Is there a gap in a qutrit chain with the moves 10 ↔ 20 and 12 ↔ 21?

Each site of an infinite chain has the states |0⟩, |1⟩, |2⟩, and H = Σhᵢ, where hᵢ acts on 2 consecutive sites as P₁ + P₂ + (1/2)P₃, with orthogonal projectors on
P₁: 2|10⟩ − |20⟩
P₂: 3|12⟩ − 2|21⟩
P₃: the span of |01⟩, |22⟩
Bound Δ, the infimum of the positive spectrum over all finite defects and domain walls between zero-energy states.

All bounds are rounded outwards (lower ones down, upper ones up). The percentage width comes from the printed bounds.

The moves conserve the count N(1) + N(2). Up to period 3, the repeating patterns on which no term acts are 0 and 1.

Upper bounds. H maps a finite defect in such patterns only to other shapes and positions of it, and any positive level among these is at least Δ (z is the Bloch phase per step, tried at ±1). A search of hundreds of defects for low levels gave these examples:
- …000 10 111… and …000 20 111… form a closed class, which stays in place. On it 10H = [[18,−4], [−4,7]]. Here the lowest level is (25 − √185)/20 ≤ 0.5700.
- …111 2 111… only hops, in steps of 1. On it 13H = 13 − 6z − 6z⁻¹. At z = 1 this is 1/13.
- …000 1 000… and …000 2 000… form a closed class, which stays in place. On it 10H = [[13,−4], [−4,2]]. Here the lowest level is (15 − √185)/20 ≤ 0.0699265.

On 3 sites, h₁+h₂ splits the strings on which it acts into connected classes:
001 (and 2 more with this spectrum): 1/2
010 020: [[13,−4], [−4,2]]/10, characteristic polynomial 10x² − 15x + 1, eigenvalues (15 − √185)/20, (15 + √185)/20
012 021: [[31,−12], [−12,8]]/26, characteristic polynomial 26x² − 39x + 4, eigenvalues (39 − √1105)/52, (39 + √1105)/52
100 200 (and 1 more with this spectrum): [[4,−2], [−2,1]]/5, eigenvalues 0, 1
101 201: [[13,−4], [−4,7]]/10, eigenvalues 1/2, 3/2
110 120 210 220: [[104,−52,0,0], [−52,116,−60,0], [0,−60,144,−52], [0,0,−52,91]]/130, characteristic polynomial 650x⁴ − 2275x³ + 2610x² − 1120x + 144, eigenvalues 0.225, 0.563, 1.06, 1.65
112 121 211: [[9,−6,0], [−6,13,−6], [0,−6,4]]/13, eigenvalues 0, 7/13, 19/13
122 212 221: [[31,−12,0], [−12,26,−12], [0,−12,21]]/26, characteristic polynomial (x − 1)(676x² − 1352x + 363), eigenvalues (26 − √313)/26, 1, (26 + √313)/26
222: 1

A short certificate, checked exactly, is M = 0.52{h₁,h₂} + 0.48{h₂,h₃} + {h₁,h₃} + ΣᵢΣ_P aᵢ(P) g(P) Pᵢ ≥ 0, where h = Σg(P) P:
projector | g | a₁, a₂, a₃ | g − Σa
P₁ | 1 | 0.001, 0.6, 0.35 | 0.049
P₂ | 1 | 0.21, 0.44, 0.301 | 0.049
P₃ | 1/2 | 0.184, 0.266, 0.001 | 0.049
The anticommutators have total weight 1 at each distance up to 2, as in H², and farther terms commute and have products ≥ 0. So the translates of M add up to at most H² − 0.049H, and Δ ≥ 0.049.

Lower bounds. Let εₘ be the least nonzero level of m consecutive terms with open ends. Terms more than 1 apart commute, so their products are ≥ 0, and ‖h‖ ≤ 1. Squaring the block and adding its translates, as Knabe did, then gives Δ ≥ (mεₘ − 1)/(m − 1), which no length below makes positive. Gosset and Mozgunov's weights j(m + 1 − j) on the terms give (75/77)(ε₈ − 1/15) at m = 8. More flexibly, a semidefinite program makes Σᵢⱼhᵢhⱼ/(m − |i − j|) − γΣhᵢ/m + Y⊗1 − 1⊗Y ≥ 0 on the block, where Y acts on the excited states of m − 1 terms, within each class of strings that they connect. Over all translates Y cancels and only distant products are missing, so H² ≥ γH and Δ ≥ γ.
m | largest matrix | εₘ ≥ | in the class of | Gosset–Mozgunov | unknowns in Y | γ | seconds
2 | 4 | 0.0699 | 010 | none | 4 | fails (≈ −0.048) | 0.01
3 | 8 | 0.0699 | 0010 | none | 34 | 0.0699264 | 0.07
4 | 16 | 0.0699 | 00010 | none | – | not run | 0.03
5 | 32 | 0.0699 | 000010 | none | – | not run | 0.07
6 | 64 | 0.0699 | 0000010 | none | – | not run | 0.1
7 | 128 | 0.0699 | 00000010 | none | – | not run | 0.4
8 | 256 | 0.0699 | 000000010 | 0.00314 | – | not run | 1

What mattered at m = 3. Each version of that inequality is limited by a worst block state (uncertified), whose products at distance 0, 1, … add up to about the best γ, in units of its energy. With Y = 0 it has 31, 50, 19% of its energy on successive terms (averaged over degenerate states), whereas Y forces equal shares.
version | % of its energy in the leading parts of h | products by distance | γ
Y = 0 | P₃: 63, P₁: 37 | 0.686, −0.917, ≈0 | none
no products beyond distance 1 | P₂: 61, P₃: 39, the rest: <1 | 0.8065, −0.8031 | 0.00338
full | P₃: 68, P₁: 32 | 0.6581, −0.5882, ≈0 | 0.0699264

So 0.0699264 ≤ Δ ≤ 0.0699265, a width of under 0.001% of the upper bound.